C⁵⁺ beside a point charge of −1 at a separation of 0.5: finding a lower bound with a short, complete proof

An electron moves around two fixed point charges on the z axis: A, of charge 6, at z = −0.25, and B, of charge −1, at z = 0.25. Its distances are a from A and b from B. E is the ground-state energy. In atomic units, without the constant Coulomb energy between A and B,
  H = −∇²/2 + V, with V = 1/b − 6/a.
A large variational calculation gives a computed E, which guides the searches but is not used in the proofs. The task is to prove a lower bound without a basis set, and to find an upper bound.

Use the prolate spheroidal coordinates λ = 2(a + b) and μ = 2(a − b), and let p = λ² − μ², so that λ ≥ 1, −1 ≤ μ ≤ 1 and V = 28μ/p − 20λ/p. The lowest state is unique and has no nodes, so it is a function of λ and μ. With Δ = ∇²,
  |∇λ|² = 16(λ² − 1)/p, |∇μ|² = 16(1 − μ²)/p, ∇λ·∇μ = 0, Δλ = 32λ/p, Δμ = −32μ/p.

The local energy of φ = exp(−S) is
  W = Hφ/φ = V + ΔS/2 − |∇S|²/2.
For any state ψ of this form, integration by parts gives ⟨ψ|H − W|ψ⟩ = ∫|∇ψ − ψ∇φ/φ|²/2 ≥ 0, so E ≥ inf W (Barta's inequality). Here S must be finite inside the region. It may have cusps, but no kink across a surface, which would add a delta function to W. To be checked by hand, the proof must be short, so allow at most 15 terms in the numerator of W minus a constant, as one fraction in λ and μ. Limits are for ε → 0⁺. Proved bounds are rounded outwards, the window comes from the printed bounds, and its percentage is rounded up.

A beam search adds simple terms to S one at a time, within that limit, with constants sized from the variational calculation. At each step it keeps up to three forms of S, judged by their gap to the computed E and the length of the numerator, and in all it tries about 55. The steps below retrace the winning form, and show in hindsight that all but the last fall short of the final bound. Each new term is compared with others that are picked afterwards, from those that do clearly worse, or from the best few of those that are too long for the search.

Start with S = αλ + βμ, for which
  W = −8α²(λ² − 1)/p − 8β²(1 − μ²)/p + 4(4α − 5)λ/p + 4(7 − 4β)μ/p.
A search over simple configurations finds a few that bound inf W from above.
  At λ = 1, μ = ε − 1 (at A), εW tends to C₁ = 8α + 8β − 24, which must not be negative.
  At λ = 1/ε + 1, μ = −1 (far away, on the axis, on the side of A), W tends to W₁ = −8α².
  At λ = 1, μ = −0.5 (between A and B, 0.13 from A), W is W₂ = −8β² + 64α/3 + 32β/3 − 136/3.
So inf W ≤ 3W₁/5 + 2W₂/5 + 2C₁/3 = −24α²/5 − 16β²/5 + 208α/15 + 48β/5 − 512/15 = −2284/135 − 8(9α − 13)²/135 − 4(2β − 3)²/5. Whatever the coefficients, that is at most −16.91.

Some candidates for a term γf, with all the coefficients optimized (computed):
  f | terms in the numerator | best γ | inf W
  ln(2 + μ) | 11 | −0.054 | −16.95
  ln(1 + λ² − μ²) | 22 | 0.045 | −16.57
  λμ | 7 | no gain (meaning under about 1% of what is left to gain)
  λ² | 7 | no gain
  ln(2 + λ²) | 13 | 0.12 | −16.43
  ln(1 + λ − μ) | 15 | 0.22 | −16.35
  ln(λ) | 7 | 0.065 | −16.29
  1/(2 + μ) | 17 | 0.032 | −16.97
Another candidate within the limit, ln(1 + λ), does better at this step. But the winning form has f = ln(λ), for which Δf = 16(1/λ² + 1)/p, so that S = αλ + βμ + γ ln(λ) and
  W = −8γ(λ² − 1)/(λ²p) + 16γ/p − 8β²(1 − μ²)/p + 4(4α − 5)λ/p + 4(7 − 4β)μ/p − 8(γ/λ + α)²(λ² − 1)/p.
A search over simple configurations finds a few that bound inf W from above.
  At λ = 1, μ = −2/3 (between A and B, 0.083 from A), W is W₁ = −8β² + 144α/5 + 96β/5 + 144γ/5 − 348/5.
  At λ = 1.5, μ = −0.75 (0.19 from A), W is W₂ = −160α²/27 − 640αγ/81 − 56β²/27 − 640γ²/243 + 128α/9 + 64β/9 + 1664γ/243 − 272/9.
  At λ = 1/ε + 1, μ = 1 (far away, on the axis, on the side of B), W tends to W₃ = −8α².
So inf W ≤ W₁/8 + 13W₂/16 + W₃/16 = −287α²/54 − 520αγ/81 − 145β²/54 − 520γ²/243 + 682α/45 + 368β/45 + 11134γ/1215 − 2993/90, which is concave. Whatever the coefficients, that is at most −16.22.

Some candidates for a term δf, with all the coefficients optimized (computed):
  f | terms in the numerator | best δ | inf W
  λ² | 9 | no gain
  λμ | 11 | no gain
  μ²/(3 + λ) | 27 | 0.10 | −16.178
  μ³ | 10 | −0.0086 | −16.204
  λμ² | 14 | 0.011 | −16.232
The winning form has f = μ³, for which Δf = 96(μ − 2μ³)/p, so that S = αλ + βμ + γ ln(λ) + δμ³ and
  W = −8γ(λ² − 1)/(λ²p) + 16γ/p + 4(4α − 5)λ/p + 4(7 − 4β)μ/p + 48δμ(1 − μ²)/p − 48δμ³/p − 8(γ/λ + α)²(λ² − 1)/p − 8(1 − μ²)(β + 3δμ²)²/p.
A search over simple configurations finds a few that bound inf W from above.
  At λ = 1.25, μ = −0.5 (0.19 from A), W is W₁ = −24α²/7 − 192αγ/35 − 32β²/7 − 48βδ/7 − 384γ²/175 − 18δ²/7 + 320α/21 + 128β/21 + 5248γ/525 − 64δ/7 − 208/7.
  At λ = 1.5, μ = −1 (on the axis, 0.13 from A), W is W₂ = −8α² − 32αγ/3 − 32γ²/9 + 96α/5 + 64β/5 + 416γ/45 + 192δ/5 − 232/5.
  At λ = 1/ε + 1, μ = 0 (far away, in the midplane), W tends to W₃ = −8α².
  At λ = 1.5, μ = −2/3 (0.21 from A), W is W₄ = −72α²/13 − 96αγ/13 − 32β²/13 − 256βδ/39 − 32γ²/13 − 512δ²/117 + 864α/65 + 384β/65 + 32γ/5 − 128δ/65 − 1752/65.
  At λ = 1, μ = −2/3 (between A and B, 0.083 from A), W is W₅ = −8β² − 64βδ/3 − 128δ²/9 + 144α/5 + 96β/5 + 144γ/5 − 32δ/5 − 348/5.
So inf W ≤ 9W₁/20 + 31W₂/100 + W₃/10 + 9W₄/100 + W₅/20 = −12106α²/2275 − 43952αγ/6825 − 6094β²/2275 − 32372βδ/6825 − 236608γ²/102375 − 92633δ²/40950 + 175692α/11375 + 93304β/11375 + 73868γ/7875 + 82952δ/11375 − 382897/11375, which is concave. Whatever the coefficients, that is at most −16.171.

Some candidates for a term ηf, with all the coefficients optimized (computed):
  f | terms in the numerator | best η | inf W
  μ²/(1 + μ²) | 34 | 0.049 | −16.162
  μ⁴ | 13 | −0.011 | −16.168
  μ⁶ | 15 | −0.0025 | −16.179
  1/λ | 12 | 0.035 | −16.142
  λ² | 12 | no gain
The winning form has f = 1/λ, for which Δf = −32/(λ³p), so that S = αλ + βμ + γ ln(λ) + δμ³ + η/λ.
The optimum has α ≈ 1.42, β ≈ 1.55, γ ≈ 0.0935, δ ≈ −0.00863 and η ≈ 0.0354. To leave room to round the coefficients, aim for E ≥ −16.15. No short proof of that is found, so settle for E ≥ −16.17.

Round the coefficients to fractions one at a time, optimizing the rest again. Repeat with larger denominators, and keep the shortest proof found. With S = 1.42λ + 1.552μ + 0.096 ln(λ) − 0.01μ³ + 0.036/λ,
  p(V + 16.17) = 16.17λ² − 20λ + 28μ − 16.17μ²
  pΔS/2 = −0.576/λ³ + 0.768/λ² + 0.768 + 22.72λ + 0.96μ³ − 25.312μ
  p|∇S|²/2 = 8(λ² − 1)(−0.036/λ² + 0.096/λ + 1.42)² + 8(1 − μ²)(1.552 − 0.03μ²)²
The variables separate, as p(W + 16.17) = F + G with
  F = 0.010368/λ⁴ − 0.631296/λ³ + 0.01344/λ² + 2.236416/λ + 17.643392 + 0.53888λ + 0.0388λ²
  G = 2.688μ − 16.17μ² + 0.96μ³ − 8(1 − μ²)(1.552 − 0.03μ²)²
Numerically, F is lowest near λ = 1.00, at 19.850, and G near μ = −0.48, at −19.820. As p > 0, it is enough to prove F ≥ 19.84 and G ≥ −19.84.
Clearing the denominators of F,
  N = 62500λ⁴(F − 19.84) = 648 − 39456λ + 840λ² + 139776λ³ − 137288λ⁴ + 33680λ⁵ + 2425λ⁶
Put λ = 1 + w, with w ≥ 0. Then
  N = 625 + 15350w − 30385w² − 24076w³ + 67487w⁴ + 48230w⁵ + 2425w⁶
Rounding each coefficient down gives N ≥ 20Q, where
  Q = 31 + 750w − 1550w² − 1250w³ + 3350w⁴ + 2400w⁵ + 120w⁶
    Its terms come closest to cancelling near w = 0.5, so try simple squares, including some that are small there, and choose among them by linear programming:
    = 20w(1 − 2w)²(32 + 50w + 9w²) + 31 + 110w + 10w² + 10w³ + 70w⁴ + 1680w⁵ + 120w⁶
Clearing the denominators of G,
  M = 62500(19.84 + G) = 35648 + 168000μ + 240287μ² + 60000μ³ − 47010μ⁴ + 450μ⁶
Put μ = 1 − 2v, with 0 ≤ v ≤ 1. Then
  M = 457375 − 1286468v + 579908v² + 952320v³ − 644160v⁴ − 86400v⁵ + 28800v⁶
    = 200(1 − v²)(185 + v³)(3 − 4v)² + 20000(1 − v²)(2 − 3v)² + (1 − v)⁴(44217 + 18000v + 27486v² + 1000v³) + 4(1 − v²)²(25 + 100v + 75v² + 282v³) + 58 + 20v² + 4v³ + 7v⁴ + 214v⁶ + 1072v⁷
In the final forms, every term is a product of squares and of factors that are nonnegative in the allowed ranges, so W ≥ −16.17 everywhere, and E ≥ −16.17.

For an upper bound, try ψ = P exp(−S), with S = αλ and P a polynomial. With the parameters optimized (computed), a constant polynomial gives −8.326. Add up to three more terms, one at a time, for as long as each closes at least 5% of the gap to the computed E and leaves the working short.
For the first of them, 10 candidates are tried. The best, and a few of those that do clearly worse, would give:
  μ⁴: −8.372
  μ: −14.138
  λ³: −8.327
Keep μ.
The other nine are tried for the next term, and are listed in the same way:
  λ³: −14.138
  λ²μ²: −15.073
  μ²: −15.820
Keep μ².
The other eight are tried for the next term, and are listed in the same way:
  λμ²: −15.820
  μ³: −16.031
  λμ: −15.820
  λ²: −15.820
Keep μ³.

Take S = 16λ/11 and P = 13 − 21μ + 19μ² − 9μ³. By the variational principle E ≤ ⟨WP² + |∇P|²/2⟩/⟨P²⟩, where ⟨X⟩ is the mean of X with weight exp(−2S). Here
  W = V + ΔS/2 − |∇S|²/2 = 4(512 + 99λ + 847μ − 512λ²)/(121p)
  P² = 169 − 546μ + 935μ² − 1032μ³ + 739μ⁴ − 342μ⁵ + 81μ⁶
  |∇P|²/2 = 8(441 − 1596μ + 2137μ² − 456μ³ − 1849μ⁴ + 2052μ⁵ − 729μ⁶)/p
The volume element is proportional to λ² − μ², with μ from −1 to 1 and λ from 1 to ∞. Every integrand is then a polynomial times exp(−kλ), and the integrals Aₙ of λⁿ exp(−kλ) obey Aₙ = A₀ + nAₙ₋₁/k.
With the exact means, ⟨P²⟩ ≈ 549.149 and ⟨WP² + |∇P|²/2⟩ ≈ −8803.07, which proves E ≤ −16.030.

Together, −16.17 ≤ E ≤ −16.030, a window of 0.14. The continuum starts at 0, so the state is bound, and the window is at most 0.88% of its binding energy.